Lowest level of a polyomino of 19 squares with repulsive, free and hard walls

· · · · A · ·
B · · C D E F
G H I J K L M
N O P Q R · ·
· · · S · · ·

In the union of these 19 unit squares, a particle has the energy ∫|∇ψ|² + ∮αψ², so that ∂ψ/∂n + αψ = 0 on the boundary. Here α = ∞ (hard, ψ = 0) along the left of BGN; α = 0 (free, or Neumann) along the left of C; and α = 1 on every other wall. Bound the lowest eigenvalue λ, in the continuum. Which shared edges matter most to the lower bound?

Bounds are rounded outwards (lower ones down, upper ones up). Gaps and losses come from the printed bounds.

Along a straight run of squares, the energy per unit probability is at least the lowest level of an interval with the same length and end coefficients.

direction | runs | length | α at the ends | level ≥
along x | A, S | 1 | 1, 1 | 1.7070
along x | B | 1 | 1, ∞ | 4.1158
along x | CDEF | 4 | 0, 1 | 0.0999
along x | GHIJKLM | 7 | 1, ∞ | 0.1560
along x | NOPQR | 5 | 1, ∞ | 0.2816
along y | ADKR, CJQS | 4 | 1, 1 | 0.2899
along y | BGN | 3 | 1, 1 | 0.4340
along y | EL, FM, HO, IP | 2 | 1, 1 | 0.7401

No square's two runs are cheaper than C's, so slicing gives λ ≥ 0.3898.

From above, try a piecewise bilinear ψ with these corner values:

 ·  ·  ·  ·  3  4  ·  ·
 0  0  · 12 11 10  7  4
 0  3  8 16 19 16 11  6
 0  6 12 17 18 12  7  4
 0  4  8 10 10  6  ·  ·
 ·  ·  ·  3  3  ·  ·  ·

Summed over A to S, ∫|∇ψ|² = (298 + 36 + 238 + 322 + 250 + 154 + 144 + 256 + 300 + 28 + 168 + 246 + 154 + 160 + 208 + 264 + 340 + 448 + 294)/6 = 718 and ∫ψ² = (1912 + 36 + 7684 + 7216 + 4480 + 1840 + 252 + 2020 + 6468 + 11038 + 9588 + 4884 + 1840 + 304 + 2128 + 5100 + 6976 + 4984 + 1668)/36 = 13403/6. The integral of ψ² is 3266/3 where α = 1. So λ ≤ 10840/13403 ≤ 0.8088.

Hersch's method gives each shared edge its own number p, and adds p∫ψ² over that edge to the energy on one side and −p∫ψ² on the other, which changes nothing in total. Each square then separates into intervals with these Robin coefficients at their ends (α at walls), and λ is at least the lowest square's level. The table gives each interval's two coefficients and its ground state, with rounded constants and coordinates measured within the square, and adds up the exact levels, each rounded down.

square | x ends: ground state | y ends: ground state | level ≥
A | (1, 1): cos(1.31x − 0.65) | (−0.985, 1): sinh(0.983(1−y) + 2.4) | 1.7070 − 0.9655 = 0.7415
B | (∞, 1): sin(2.03x) | (−1.809, 1): cosh(1.84(1−y) + 0.61) | 4.1158 − 3.3721 = 0.7437
C | (0, 0.056): cos(0.234x) | (−0.042, 1): cos(0.828y + 0.051) | 0.0549 + 0.6861 = 0.7410
D | (−0.056, 0.261): cos(0.422x + 0.13) | (−0.128, 0.985): cos(0.751y + 0.17) | 0.1780 + 0.5635 = 0.7415
E | (−0.261, 0.493): sin(0.310(1−x) + 0.56) | (−0.073, 1): cos(0.803y + 0.091) | 0.0958 + 0.6454 = 0.7412
F | (−0.493, 1): sin(0.109(1−x) + 0.11) | (−0.008, 1): cos(0.854y + 0.0094) | 0.0119 + 0.7299 = 0.7418
G | (∞, −1.111): sinh(0.584x) | (−0.009, 1.809): sin(1.04(1−y) + 0.52) | −0.3405 + 1.0821 = 0.7416
H | (1.111, −0.525): sin(0.0477x + 0.043) | (−0.001, 1): cos(0.860y + 0.0012) | 0.0022 + 0.7389 = 0.7411
I | (0.525, −0.454): sinh(0.404x + 1.0) | (0.136, 1): cos(0.952y − 0.14) | −0.1636 + 0.9061 = 0.7425
J | (0.454, 0.093): cos(0.704x − 0.57) | (0.216, 0.042): cos(0.496y − 0.41) | 0.4957 + 0.2455 = 0.7412
K | (−0.093, 0.397): cos(0.492x + 0.19) | (0.412, 0.128): cos(0.707y − 0.53) | 0.2421 + 0.4996 = 0.7417
L | (−0.397, 0.505): sinh(0.299(1−x) + 0.68) | (1, 0.073): cos(0.912y − 0.83) | −0.0893 + 0.8309 = 0.7416
M | (−0.505, 1): sinh(0.0927(1−x) + 0.093) | (1, 0.008): cos(0.866y − 0.86) | −0.0086 + 0.7503 = 0.7417
N | (∞, −1.003): sinh(0.0949x) | (1, 0.009): cos(0.867y − 0.86) | −0.0091 + 0.7515 = 0.7424
O | (1.003, −0.5): sin(0.0358x + 0.036) | (1, 0.001): cos(0.861y − 0.86) | 0.0012 + 0.7414 = 0.7426
P | (0.5, −0.2): cos(0.426x − 0.86) | (1, −0.136): cos(0.749y − 0.93) | 0.1816 + 0.5602 = 0.7418
Q | (0.2, 0.111): cos(0.549x − 0.35) | (0.985, −0.216): cos(0.663y − 0.98) | 0.3013 + 0.4399 = 0.7412
R | (−0.111, 1): cos(0.771x + 0.14) | (1, −0.412): sin(0.383y + 0.37) | 0.5944 + 0.1469 = 0.7413
S | (1, 1): cos(1.31x − 0.65) | (1, −0.985): sinh(0.983y + 2.4) | 1.7070 − 0.9655 = 0.7415

Hence λ ≥ 0.7410, set by C. Subdividing tightens this. Each row below uses the optimal p on its grid for the lower bound, and Rayleigh–Ritz with piecewise biquadratic functions for the upper one. Graded parts grow as 1:3:5:… from both ends.

parts per side | numbers p | functions | lower | upper | gap/upper | time
1 | 25 | 96 | 0.7415 | 0.7527 | 1.5% | 10 ms
2 equal | 126 | 344 | 0.7456 | 0.7511 | 0.73% | 20 ms
4 graded | 556 | 1296 | 0.7487 | 0.7503 | 0.21% | 50 ms
8 graded | 2328 | 5024 | 0.74974 | 0.75015 | 0.055% | 0.2 s
16 graded | 9520 | 19776 | 0.75001 | 0.75012 | 0.015% | 1.0 s

The undivided squares give 0.7415 with optimal p. Here one edge at a time is held at p = 0, a plain Neumann cut, and the others are re-optimized.

edge | size of its best p | λ ≥ | loss
A–D | 0.98 | 0.6549 | 0.0866
Q–S | 0.98 | 0.6669 | 0.0746
I–J | 0.45 | 0.6996 | 0.0419
K–R | 0.41 | 0.7114 | 0.0301
K–L | 0.40 | 0.7143 | 0.0272
H–I | 0.52 | 0.7226 | 0.0189
G–H | 1.11 | 0.7243 | 0.0172
O–P | 0.50 | 0.7247 | 0.0168
L–M | 0.50 | 0.7248 | 0.0167
E–F | 0.49 | 0.7258 | 0.0157
N–O | 1.00 | 0.7259 | 0.0156
D–E | 0.26 | 0.7316 | 0.0099
J–Q | 0.22 | 0.7328 | 0.0087
P–Q | 0.20 | 0.7358 | 0.0057

No other edge costs more than the last row. The largest p, 1.81 at B–G, isn't the most needed: its two squares hold 0.3% of the best trial state, and those of A–D hold 12%.